A particle in a floor plan of 16 rectangles

· · · · A ·
· · · B C ·
D · E F G ·
H I J K L M
· · N O P ·

The columns are 1, 2, 4, 3, 2 and 1 wide, and the rows, from the top, 2, 4, 4, 1 and 4 high. Bound the lowest eigenvalue λ of the continuum −∇² in the lettered region, with ψ = 0 on its walls. How much does λ rise when one rectangle is removed?

Bounds, including those on each rise, are rounded outwards (lower ones down, upper ones up). Gaps and rises come from the printed bounds.

Enlarging the region lowers λ, so the enclosing 13×15 box gives λ ≥ π²(1/169 + 1/225) ≥ 0.1022. Rounding it into a disc of the same area 113 also lowers it (Faber–Krahn), so λ ≥ 2.4048²π/113 ≥ 0.1607. Along a wall-to-wall chord of length ℓ, the kinetic energy is at least π²/ℓ² per unit probability. Summed over the axis-parallel chords through a point, 1/ℓ² is 1/225 + 1/169 = 394/38025 in L; 1/169 + 1/169 = 2/169 in K; 1/225 + 1/81 = 34/2025 in G and P; 1/169 + 1/81 = 250/13689 in F, J and O; 1/81 + 1/81 = 2/81 in E and N; 1/225 + 1/25 = 2/45 in C; and no less in A, B, D, H, I and M. So λ ≥ 394π²/38025 ≥ 0.1022.

The inscribed 9×9 rectangle EFGJKLNOP gives λ ≤ 2π²/81 ≤ 0.2437. A better trial state mixes the normalized ground states of two rectangles, each extended by zero: u₁ on EFGJKLNOP (9×9, level 0.2437) and u₂ on BCFGKLOP (5×13, level 0.4532). Where they overlap, (∫uᵢuⱼ, ∫∇uᵢ·∇uⱼ) is (0.565, 0.102) for u₁u₂. These are rounded to the safe side, and ψ = 5u₁ + u₂ has ∫ψ² ≥ 31.65 and ∫|∇ψ|² ≤ 7.5657, so λ ≤ 0.2391.

Hersch's method gives each shared edge its own number p, and adds p∫ψ² over that edge to the energy on one side and −p∫ψ² on the other, which changes nothing in total. Each rectangle then separates into intervals with these Robin coefficients at their ends (∞ at walls), and λ is at least the lowest rectangle's level. The table gives each interval's two coefficients and its ground state, with rounded constants and coordinates measured within the rectangle, and adds up the exact levels, each rounded down.

rectangle | x ends: ground state | y ends: ground state | level ≥
A | (∞, ∞): sin(πx/2) | (−1.507, ∞): sinh(1.50(2−y)) | 2.4674 − 2.2487 = 0.2187
B | (∞, 0.32): sin(0.672x) | (−0.503, ∞): sinh(0.482(4−y)) | 0.4512 − 0.2326 = 0.2186
C | (−0.32, ∞): sin(0.501(2−x)) | (−0.264, 1.507): sinh(0.183(4−y) + 0.12) | 0.2513 − 0.0335 = 0.2178
D | (∞, ∞): sin(πx) | (−3.106, ∞): sinh(3.11(4−y)) | 9.8696 − 9.6473 = 0.2223
E | (∞, −0.149): sin(0.264x) | (−0.012, ∞): sin(0.385(4−y)) | 0.0699 + 0.1481 = 0.2180
F | (0.149, 0.373): cos(0.382x − 0.37) | (−0.002, 0.503): sin(0.268(4−y) + 0.49) | 0.1458 + 0.0719 = 0.2177
G | (−0.373, ∞): sin(0.426(2−x)) | (−0.032, 0.264): cos(0.194y + 0.16) | 0.1811 + 0.0374 = 0.2185
H | (∞, −2.463): sinh(2.42x) | (∞, 3.106): sin(2.47y) | −5.8793 + 6.0999 = 0.2206
I | (2.463, −3.106): cosh(3.11x + 1.1) | (∞, ∞): sin(πy) | −9.6473 + 9.8696 = 0.2223
J | (3.106, −0.068): sin(0.314x + 0.10) | (0.111, 0.012): cos(0.346y − 0.31) | 0.0987 + 0.1193 = 0.2180
K | (0.068, 0.397): cos(0.348x − 0.19) | (0.098, 0.002): cos(0.311y − 0.30) | 0.1211 + 0.0969 = 0.2180
L | (−0.397, 3.119): sin(0.208(2−x) + 0.067) | (0.149, 0.032): cos(0.418y − 0.34) | 0.0432 + 0.1750 = 0.2182
M | (−3.119, ∞): sinh(3.11(1−x)) | (∞, ∞): sin(πy) | −9.6506 + 9.8696 = 0.2190
N | (∞, −0.057): sin(0.353x) | (∞, −0.111): sin(0.306y) | 0.1243 + 0.0933 = 0.2176
O | (0.057, 0.397): cos(0.342x − 0.17) | (∞, −0.098): sin(0.318y) | 0.1168 + 0.1010 = 0.2178
P | (−0.397, ∞): sin(0.385(2−x)) | (∞, −0.149): sin(0.264y) | 0.1482 + 0.0699 = 0.2181

Hence λ ≥ 0.2176, set by N. Subdividing tightens this. Each row below uses the optimal p on its grid for the lower bound, and Rayleigh–Ritz with piecewise biquadratic functions for the upper one. Graded parts grow as 1:3:5:… from both ends.

parts per side | numbers p | functions | lower | upper | gap/upper | time
1 | 20 | 41 | 0.2179 | 0.2277 | 4.3% | 9 ms
2 equal | 104 | 209 | 0.2210 | 0.2262 | 2.3% | 30 ms
4 equal | 464 | 929 | 0.2231 | 0.2257 | 1.2% | 70 ms
8 equal | 1952 | 3905 | 0.2243 | 0.2255 | 0.53% | 0.2 s
8 graded | 1952 | 3905 | 0.22480 | 0.22534 | 0.24% | 0.4 s
16 graded | 8000 | 16001 | 0.22516 | 0.22532 | 0.071% | 0.9 s

The certificate's 0.2176 closes 88% of the gap between Faber–Krahn's 0.1607 and the upper bound 0.22532.

Removing a rectangle can only raise λ. The same method encloses the new level, here for seven of the rectangles, favouring the well-occupied ones, beside the (uncertified) probability that each held before. Rises are measured from [0.22516, 0.22532].

removed | probability | lower | upper | rise
B | 1.3% | 0.2411 | 0.2413 | 7.0% to 7.2%
E | 15% | 0.3792 | 0.3799 | 68% to 69%
F | 27% | 0.4552 | 0.4561 | 102% to 103%
J, which cuts off DHI | 7.5% | 0.3612 | 0.3626 | 60% to 62%
N | 12% | 0.3320 | 0.3330 | 47% to 48%
O | 18% | 0.3745 | 0.3757 | 66% to 67%
P | 2.2% | 0.2680 | 0.2687 | 18% to 20%